Relaxation rate of a birth–death process with inflow

A count n = 0, 1, 2, … rises by one at rate b(n) = 12 (inflow) and falls by one at rate d(n) = 0.2n(n + 5) (recombination with an excess partner). Bound the generator's gap Δ, with no cut-off on n.

Bounds are rounded outwards (lower ones down, upper ones up), and the constant B in Hardy's inequality is rounded up. Percentages come from the printed bounds.

For any observable f, the differences f(n+1) − f(n) decay under a tridiagonal matrix whose row n is −d(n), a(n) = b(n) + d(n+1), −b(n+1). Constants drop out, so its lowest level is Δ. A positive trial vector with successive ratios v(n) gives Chen's Barta-type bound Δ ≥ inf κ(n), κ = a(n) − d(n)/v(n−1) − b(n+1)v(n).
With v = 1, κ = 0.4n + 1.2, and runs 1.2, 1.6, 2, 2.4, 2.8, 3.2, …. Its least value is at n = 0, so Δ ≥ 6/5.

From π(n+1)/π(n) = b(n)/d(n+1), the equilibrium π runs 0.00097, 0.0097, 0.042, 0.10, 0.17, 0.21, 0.19, 0.14, 0.078, 0.037, 0.015, 0.0051, …, with median 5. Hardy's inequality gives Δ ≥ 1/(4B), where B is the largest product of a tail's probability and the resistance Σ1/(πb) between it and the median. From the unrounded π, the largest on each side are 0.156 × 1.28 for n ≤ 3 and 0.272 × 0.840 for n ≥ 7. So Δ ≥ 1/(4 × 0.229) ≥ 1.09.

To force κ ≥ x, take p(n) = b(n+1)v(n) from the pivots p(n) = a(n) − x − b(n)d(n)/p(n−1):
n | b | d | a | p at x = 3.18, rounded down | at 3.19, up
0 | 12 | 0 | 13.2 | 10.02 | 10.01
1 | 12 | 1.2 | 14.8 | 10.182 | 10.172
2 | 12 | 2.8 | 16.8 | 10.32 | 10.307
3 | 12 | 4.8 | 19.2 | 10.438 | 10.422
4 | 12 | 7.2 | 22 | 10.542 | 10.52
5 | 12 | 10 | 25.2 | 10.636 | 10.604
6 | 12 | 13.2 | 28.8 | 10.727 | 10.673
7 | 12 | 16.8 | 32.8 | 10.826 | 10.722
8 | 12 | 20.8 | 37.2 | 10.964 | 10.731
9 | 12 | 25.2 | 42 | 11.238 | 10.63
10 | 12 | 30 | 47.2 | 11.985 | 10.144
11 | 12 | 35.2 | 52.8 | 14.375 | 7.9697
12 | 12 | 40.8 | 58.8 | – | −5.8226
As p(11) ≥ b(12), continue with v = 1. Then κ(12 + j) − 3.18 ≥ 0.4j + 2.82 ≥ 0, so Δ ≥ 3.18. The pivot −5.8226 shows that a finite block has a level at or below 3.19, so Δ ≤ 3.19.

The same two tests, with x optimized:
pivots kept | tail v | Δ ≥ | Δ ≤ | width over the best upper bound | seconds
2 | 1 | 1.56 | 10.2 | 271% | 0.02
5 | 1 | 2.51 | 5.50 | 94% | 0.02
7 | 1 | 2.94 | 4.06 | 35% | 0.02
9 | 1 | 3.136 | 3.42 | 8.9% | 0.02
11 | 1 | 3.1804 | 3.220 | 1.2% | 0.02
14 | 1 | 3.18579 | 3.18648 | 0.022% | 0.02
16 | 1 | 3.18585 | 3.18589 | 0.0013% | 0.02

So 3.18585 ≤ Δ ≤ 3.18589, a width of 0.0013% of the upper bound. Hardy reaches 34% of that bound, and v = 1 reaches 38%. The test function n has ⟨b⟩/Var n ≈ 12.0/3.66, about 1.03 times that bound (uncertified).